Weighted clusters for the spin-1/2 XXZ model on the body-centred tetragonal lattice, J = (−1, −0.8), Δ = −1.5

Spins 1/2 sit on the infinite body-centred tetragonal lattice (square layers, each over the squares' centres of the last). Its 3D cell has one site (A), and A(0,0,1) is A shifted by (0,0,1) cells. Each cell's six bonds form two symmetry classes:
class 1, J₁ = −1: A–A(0,0,1), A–A(1,−1,0) (in a layer, making sheets)
class 2, J₂ = −0.8: A–A(1,0,0), A–A(0,1,0), A–A(1,0,1), A–A(0,1,1) (between layers, making a connected net)
H = Σ J (SˣᵢSˣⱼ + SʸᵢSʸⱼ + Δ SᶻᵢSᶻⱼ) counts each bond once, with Δ = −1.5 and ħ = 1. Bound the ground-state energy per site, e.

Bounds are rounded outwards (lower ones down, upper ones up). Unless stated otherwise, gaps and percentages come from the printed numbers.

Let t₁, t₂ be the means of ⟨SˣSˣ + SʸSʸ⟩ over each class and z₁, z₂ those of ⟨SᶻSᶻ⟩ over each class. Then e = −2t₁ − 3.2 t₂ + 3z₁ + 4.8 z₂. One bond splits by its total Sᶻ, with levels −0.875, 0.125, 0.375 in class 1; −0.7, 0.1, 0.3 in class 2. Term by term, e ≥ −2 × 0.875 − 4 × 0.7 = −4.5500.

Any state bounds e from above. These repeat a unit along the given cell vectors, perhaps with commuting or disjoint gates on top, so that interval arithmetic can evaluate them on the infinite lattice.
optimized unit | repeated by | e ≤
one unentangled spin | (1,0,0) (0,1,0) (0,0,1) | −1.3 + 10⁻⁶
one spin with 6 commuting gates exp(−iθSᶻSᶻ), one a bond, in local axes | (1,0,0) (0,1,0) (0,0,1) | −1.4684
one 16-site cluster | (3,−1,0) (1,−2,1) (0,2,2) | −1.3881
one 16-site cluster joined by four 4-site gates | (3,0,2) (1,−1,−2) (0,2,0) | −1.4331

For Anderson's cluster bound, spread one cell's total couplings, −2 for t₁, −3.2 for t₂, 3 for z₁ and 4.8 for z₂, over the matching terms in a cluster, to make an operator W. Averaged over its symmetry copies, ⟨W⟩ = e in the ground state, so e ≥ λ for its lowest eigenvalue λ. The weights can be tuned, and other terms added with weights that cancel over equivalent places, since neither changes that average. These are six of 50 clusters tried with tuned weights, each the best trade-off of bound and simplicity in its size range, except V, picked as a weaker contrast:
I, a class-2 bond with three of its 18 neighbours: A, A(1,0,0), A(0,0,−1), A(0,1,0), A(1,−1,0)
II, a triangle with four of its 22 neighbours: A, A(1,0,0), A(0,1,0), A(0,0,−1), A(0,0,1), A(1,0,1), A(0,1,1)
III, A with eight of its twelve neighbours: A, A(0,0,−1), A(1,−1,0), A(−1,1,0), A(1,0,0), A(0,1,0), A(−1,0,−1), A(0,−1,−1), A(0,0,1)
IV, A with eleven of its twelve neighbours: A, A(0,0,−1), A(1,−1,0), A(−1,1,0), A(1,0,0), A(0,1,0), A(−1,0,−1), A(0,−1,−1), A(−1,0,0), A(0,−1,0), A(1,0,1), A(0,1,1)
V, a class-1 square with eight of its 26 neighbours: A, A(0,0,1), A(1,−1,1), A(1,−1,0), A(1,0,0), A(−1,0,0), A(0,1,1), A(0,−1,1), A(0,−1,−1), A(1,−2,0), A(1,0,2), A(2,−1,1)
VI, A with its twelve neighbours: A, A(0,0,1), A(0,0,−1), A(1,−1,0), A(−1,1,0), A(1,0,0), A(−1,0,0), A(0,1,0), A(0,−1,0), A(1,0,1), A(−1,0,−1), A(0,1,1), A(0,−1,−1)

The table has certified lower bounds on e, with the number of free weights in brackets. The gap is from a row's best bound to the best trial state's energy, relative to that energy's magnitude, 1.4684.
cluster | sites | bonds by class | equal weights | tuned weights | added pair terms | added four-site terms | gap | seconds
I | 5 | 3+5 | −2.0901 | −1.9974 (12) | none free | −1.9934 (22) | 36% | 0.2
II | 7 | 6+8 | −1.9424 | −1.8307 (6) | none free | −1.8307 (15) | 25% | 0.6
III | 9 | 6+12 | −1.8906 | −1.7188 (10) | −1.7067 (16) | −1.7056 (127) | 16% | 3
IV | 12 | 11+20 | −1.8039 | −1.6125 (16) | −1.6095 (28) | not run | 9.6% | 4
V | 12 | 4+16 | −1.8173 | none free | −1.7877 (2) | −1.7877 (3) | 22% | 1
VI | 13 | 12+24 | −1.7482 | −1.5706 (4) | −1.5706 (6) | not run | 7.0% | 2
On VI, tuned weights close 63% of the gap from −1.7482 and added pair terms none. The 9 sites of III beat the 12 of V by 0.0821.

Number the sites of III from 1 to 9. Each row's terms share its weight evenly.
for | terms | equal weight | mean in a ground state of that W | tuned weight
t₁ | 1–2 | −1/3 | 0.270 | −0.2
t₁ | 1–3, 1–4 | −2/3 | 0.257 | −1.7
t₁ | 1–9 | −1/3 | 0.235 | −0.8
t₁ | 5–6, 7–8 | −2/3 | 0.301 | 0.7
t₂ | 1–5, 1–6, 1–7, 1–8 | −16/15 | 0.239 | −3.6
t₂ | 2–5, 2–6, 2–7, 2–8 | −16/15 | 0.269 | −0.2
t₂ | 3–5, 3–8, 4–6, 4–7 | −16/15 | 0.307 | 0.6
z₁ | 1–2 | 0.5 | −0.049 | 1.2
z₁ | 1–3, 1–4 | 1 | −0.046 | 0.6
z₁ | 1–9 | 0.5 | −0.079 | 0.3
z₁ | 5–6, 7–8 | 1 | −0.090 | 0.9
z₂ | 1–5, 1–6, 1–7, 1–8 | 1.6 | −0.019 | 3.4
z₂ | 2–5, 2–6, 2–7, 2–8 | 1.6 | −0.053 | 0.7
z₂ | 3–5, 3–8, 4–6, 4–7 | 1.6 | −0.103 | 0.7
Equal weights let z₂ be −0.103 on 3–5 but −0.019 on the equivalent 1–5. Tuning gives these two terms the weights 0.18 and 0.85, and both means become −0.046 in a mixture of the tuned W's lowest states. For total Sᶻ = 1/2, 3/2, 5/2, 7/2, 9/2, W's lowest levels are −1.7194, −1.6446, −1.4969, −1.2814, 1.9500. With these rounded weights, interval Cholesky factorization proves W ≥ −1.7194, so e ≥ −1.7194. The table's −1.7188 comes from a separate certificate, with the weights tuned to seven decimals.

That optimum still tells apart operators that the lattice makes equivalent. Added terms equalize the sets (a) and (b) in turn, each the best of up to four tried, using two of the six further free weights.
set | added terms | mean just before its turn | weight
(a) | SˣSˣ + SʸSʸ on 2–3, 2–4 | 0.239 | −0.48
(a) | SˣSˣ + SʸSʸ on 3–9, 4–9 | 0.282 | 0.48
(b) | Sᶻ₄Sᶻ₅, Sᶻ₄Sᶻ₈, Sᶻ₃Sᶻ₆, Sᶻ₃Sᶻ₇ | −0.015 | 0.42
(b) | Sᶻ₇Sᶻ₉, Sᶻ₈Sᶻ₉, Sᶻ₅Sᶻ₉, Sᶻ₆Sᶻ₉ | −0.041 | −0.42
The 14 earlier weights are now 0.29, −1.4, −1.68, 0.79, −3.33, −0.05, 0.18, 1.74, 0.91, −0.76, 1.11, 2.8, 1.35, 0.65. With this rounding, W ≥ −1.7082, so e ≥ −1.7082, a gain of 0.0112. With unrounded weights, the two steps bring 53% and 47% of the gain. The table's −1.7067 comes from a separate certificate, with all 16 free weights tuned to seven decimals.

The best lower bound is the table's entry for VI with tuned weights, whose certificate isn't printed. So −1.5706 ≤ e ≤ −1.4684, which is 0.1684 to 0.2706 below the unentangled state's −1.3. Diagonalizing 15 sites with periods (2,1,1) (2,−2,1) (1,−2,−2) gives an uncertified −1.5446.
uncertified mean | optimum of cluster VI | best trial state | difference × coefficient in e
t₁ | 0.2731 | 0.2554 | 0.0354
t₂ | 0.2650 | 0.2494 | 0.0499
z₁ | −0.0294 | −0.0248 | 0.0138
z₂ | −0.0184 | −0.0178 | 0.0029
The last column adds up to 0.1020, which differs from cluster VI's gap of 0.1022 owing to rounding.

Retuning cluster IV, without added terms, at other values of Δ gives these bounds, beside its uncertified means:
Δ | e ≥ | t₁ | t₂ | z₁ | z₂
−3 | −1.9090 | 0.23 | 0.18 | −0.12 | −0.01
−2.5 | −1.7792 | 0.26 | 0.22 | −0.09 | −0.02
−2 | −1.6828 | 0.28 | 0.25 | −0.05 | −0.02
−1 | −1.5472 | 0.28 | 0.27 | −0.04 | −0.02
−0.5 | −1.4834 | 0.28 | 0.27 | −0.03 | −0.02
0.5 | −1.3599 | 0.28 | 0.27 | −0.03 | −0.02
Used as a trial state at another Δ, the original ground state has energy e + (−2z₁ − 3.2 z₂)(Δ + 1.5), which can't be below that row's bound. Since e ≤ −1.4684, Δ = 0.5 gives 2z₁ + 3.2 z₂ ≤ (−1.3599 + 1.4684)/(−2) ≤ −0.054 and Δ = −3 gives 2z₁ + 3.2 z₂ ≥ (−1.9090 + 1.4684)/1.5 ≥ −0.294.